Can H₈⁷⁺ as a cube hold together at any size?

Nuclei 1–8 (charge 1) are a from the origin along (±1,±1,±1). They are held fixed. An electron in ℝ³, at distances r₁, …, r₈ from them, has H = −½Δ − 1/r₁ − … − 1/r₈ in atomic units. Does its ground energy E(a), plus the nuclear repulsion, ever fall below hydrogen's −0.5? If the charges are multiplied by t, below which t* does some size fall under the scaled atom's −0.5t²?

Bounds are rounded outwards (lower ones down, upper ones up), with coefficients of −1/a² rounded up and sizes after "up to" rounded down. The gap comes from the printed bounds.

The point group Oh makes all 8 sites equivalent. The repulsion is u/a with u = 12/1.15 + 12/1.63 + 4/2, which with exact distances is between 19.7 and 19.8. So H₈⁷⁺ can be bound only where B = a(−0.5 − E) exceeds u.

Large a. For any vector field F, ‖∇ψ + Fψ‖² ≥ 0 shows that E is above the least value of W = potential + ½div F − ½F². Take F radial, of size Z(1 − r²/(0.57a)²), within 0.57a of each nucleus Z, and zero elsewhere. There the other charges Z′, at distances xa, attract by at most Φ/a + Gr/a², with Φ = Σ Z′/x and G = Σ Z′/(x(x − 0.57)). So W ≥ −Z²/2 − Φ/a − Gr/a² + (Z²r²/2 − 2Zr)/(0.57a)². Minimizing over r leaves −Z²/2 − Φ/a − (2 + 0.3249G/Z)²/(0.6498a²). Outside, W is harmonic, and it jumps up on leaving a sphere, so it is no lower. With exact distances and Φ and G rounded up, E is above this:
site 1: Φ = 3/1.15 + 3/1.63 + 1/2 ≈ 4.94 and G = 3/(1.15×0.585) + 3/(1.63×1.06) + 1/(2×1.43) ≈ 6.53, giving −0.5 − 4.94/a − 26.2/a².

Small a. E rises with a (Lieb–Simon) from the united atom's −32, so B ≤ u up to a = 19.7/31.5 ≥ 0.62. Birman–Schwinger floors carry that on. They keep one shell of Sturmians a site, and overstate the attraction by giving all later shells the next one's strength, 1/2:
E(0.62) ≥ −11.5 covers a ≤ 19.7/11, so up to 1.7.
E(1.7) ≥ −10.2 covers a ≤ 19.7/9.7, so up to 2.
From 2 on, the large-a formula gives B ≤ 18.1 ≤ 19.7. So no size of this H₈⁷⁺ is bound. It takes 2 steps with one shell (20 ms) and one step with 2 shells (8 ms).

Charges times t, at size a/t, have t² times the energy and t³ times the repulsion, so t* = sup B/u. (Below it the cluster beats one atom and bare nuclei, though it may still break up in other ways.) The floors below use 20 shells, or where starred Neumann bracketing with a sphere around each nucleus. Between rows E rises, and a²E lies above its chord, being a minimum of functions linear in a. That gives a ceiling on B throughout the stretch from the row before. The last column, from Gaussians, is uncertified.
a | E ≥ | B ≤ | B ≤, throughout | B ≈
0.4 | −12.30 | 4.72 | 4.92 | 4.72
0.8 | −7.475 | 5.58 | 5.58 | 5.58
1.2 | −5.404 | 5.89 | 5.89 | 5.88
1.6 | −4.245 | 6.00 | 6.00 | 5.99
2 | −3.503 | 6.01 | 6.02 | 6.00
2.4 | −2.986 | 5.97 | 6.01 | 5.96
3.2 | −2.316 | 5.82 | 5.97 | 5.81
4 | −1.903 | 5.62 | 5.82 | 5.60
4.8 | −1.628 | 5.42 | 5.62 | 5.40
6.4 | −1.308 | 5.18 | 5.42 | 5.10
8 | −1.146 | 5.17 | 5.22 | 4.99
9.6 | −1.053 | 5.31 | 5.31 | 4.96
12 | −0.9715 | 5.66 | 5.66 | 4.94
16 | −0.9086* | 6.54 | 6.54 | 4.94
20 | −0.8099* | 6.20 | 6.55 | 4.94
Beyond 20, the large-a formula gives B ≤ 6.25. At a = 2 a Sturmian trial function has E ≤ −3.5, so B reaches 6. The ceiling 6.55 comes from 16 ≤ a ≤ 20, where B is really about 4.94, so most of the slack there is in the floors. So 6/19.8 ≤ t* ≤ 6.55/19.7, or t* is in [0.303, 0.333], a gap of 9.9% of the lower end.